Umbrella motion of ethynylphosphine

Let x measure the pyramidal distortion at P in ethynylphosphine (SMILES C#CP), as mass-weighted distance from planarity along a relaxed path, in units of 1.6 √u Å. In cm⁻¹, on the whole line,

H = −6.59 d²/dx² + V, V = −22510x² + 11150x⁴.

V was fitted to MP2/def2-TZVPP energies for |x| ≤ 1.2 (rms error 400 cm⁻¹); the rounded numbers define H. Bound the lowest even and odd levels, E₀ and E₁, and their difference δ. All claims are about this model, not about experiment.

Bounds, including derived ones and any figure marked "at most", are rounded outwards (lower ones down, upper ones up). Ratios and the percentage come from the printed numbers.

V has minima of −11361.0 at x = ±1.005, with harmonic quantum 1089. A tangent to V as a function of x² is an oscillator that lies under it:

V ≈ −11362.6 + 1.627x² + 11150(x² − 1.00949)².

Dropping the last term gives E₀ ≥ −11360, from −11362.6 + √(6.59·1.627). That falls short of the best upper bound below by 99.8% of the zero-point energy, 541.4. The tangent at x² = 1.0101 gives E₁ ≥ −11347, from −11376.4 + 3√(6.59·15.23).

Bazley and Fox keep part of what was dropped: R² ≥ RPR for any projector P. For that take

V = −28544 + 13170x² + 11150(x² − 1.6)².

Its oscillator has states |n⟩ at −28544 + 294.602(2n + 1), and R = x² − 1.6 has ⟨n|R|n⟩ = 0.01118(2n + 1) − 1.6 and ⟨n + 2|R|n⟩ = 0.01118√((n + 1)(n + 2)). The rest of V is 11150R². With P on the first N states of a given parity, only finitely many levels move. For N = 1, R|0⟩ = −1.589|0⟩ + 0.01582|2⟩, so the even block is

[−103.1, −280.2; −280.2, −27068.2],

with lowest eigenvalue at least −27072; the first unmoved even level is −25890. The smaller of the two bounds E₀, and is still below the tangent bound. Upper ends in the table are Ritz values in the same N + 1 states.

The width, and δ, are taken from the bounds on E₀ and E₁ before rounding.

N | E₀ | width of E₀ | δ | time
1 | [−27072, −866] | 26000 | ≤ 26000 | 9 ms
9 | [−17678, −9001] | 8700 | ≤ 8400 | 20 ms
18 | [−10820.35, −10819.55] | 0.78 | ≤ 0.80 | 30 ms
27 | [−10819.61339, −10819.61338] | 6.8×10⁻⁸ | ≤ 5.8×10⁻⁸ | 40 ms
36 | [−10819.61339, −10819.61338] | 6.6×10⁻¹⁵ | ≤ 8.0×10⁻¹⁵ | 70 ms
45 | [−10819.61339, −10819.61338] | 6.5×10⁻²¹ | [1.32×10⁻²⁰, 2.14×10⁻²⁰] | 90 ms
54 | [−10819.61339, −10819.61338] | 2.4×10⁻²⁷ | [1.54006×10⁻²⁰, 1.54007×10⁻²⁰] | 100 ms

The two brackets separate at N = 45. At N = 18 the lower bound on E₀ is off by at most 0.74 and the upper one by at most 0.064. The last row also gives E₂ in [−9750.4529, −9750.4528] and E₃ in [−9750.4529, −9750.4528]. Since E₀ < V(0) = 0, the ground state of ethynylphosphine dips at planarity; the higher eigenvalues of the last row's matrices show that exactly 25 levels lie below the barrier. The splitting is 4.6169×10⁻¹⁰ to 4.6171×10⁻¹⁰ Hz. The semiclassical estimate 1089·exp(−51.513)/√(eπ) = 1.58×10⁻²⁰, with the barrier integral at the harmonic level, is 1.03 times δ.

With the same V and other masses, and R chosen afresh for each:

change | kinetic coefficient | N | E₀ | δ | lower end/1.54006×10⁻²⁰
D for H on P | 3.8 | 84 | [−10949.3, −10949.2] | [2.9840×10⁻²⁸, 2.9841×10⁻²⁸] | 1.94×10⁻⁸
T for H on P | 2.79 | 75 | [−11008.0, −11007.9] | [1.3430×10⁻³³, 1.3432×10⁻³³] | 8.72×10⁻¹⁴

Gaps and ratios use the printed bounds unless stated. Intermediate decimals and uncertified values are each rounded from full precision. The final bounds are the row N = 54, and the worked block is the row N = 1.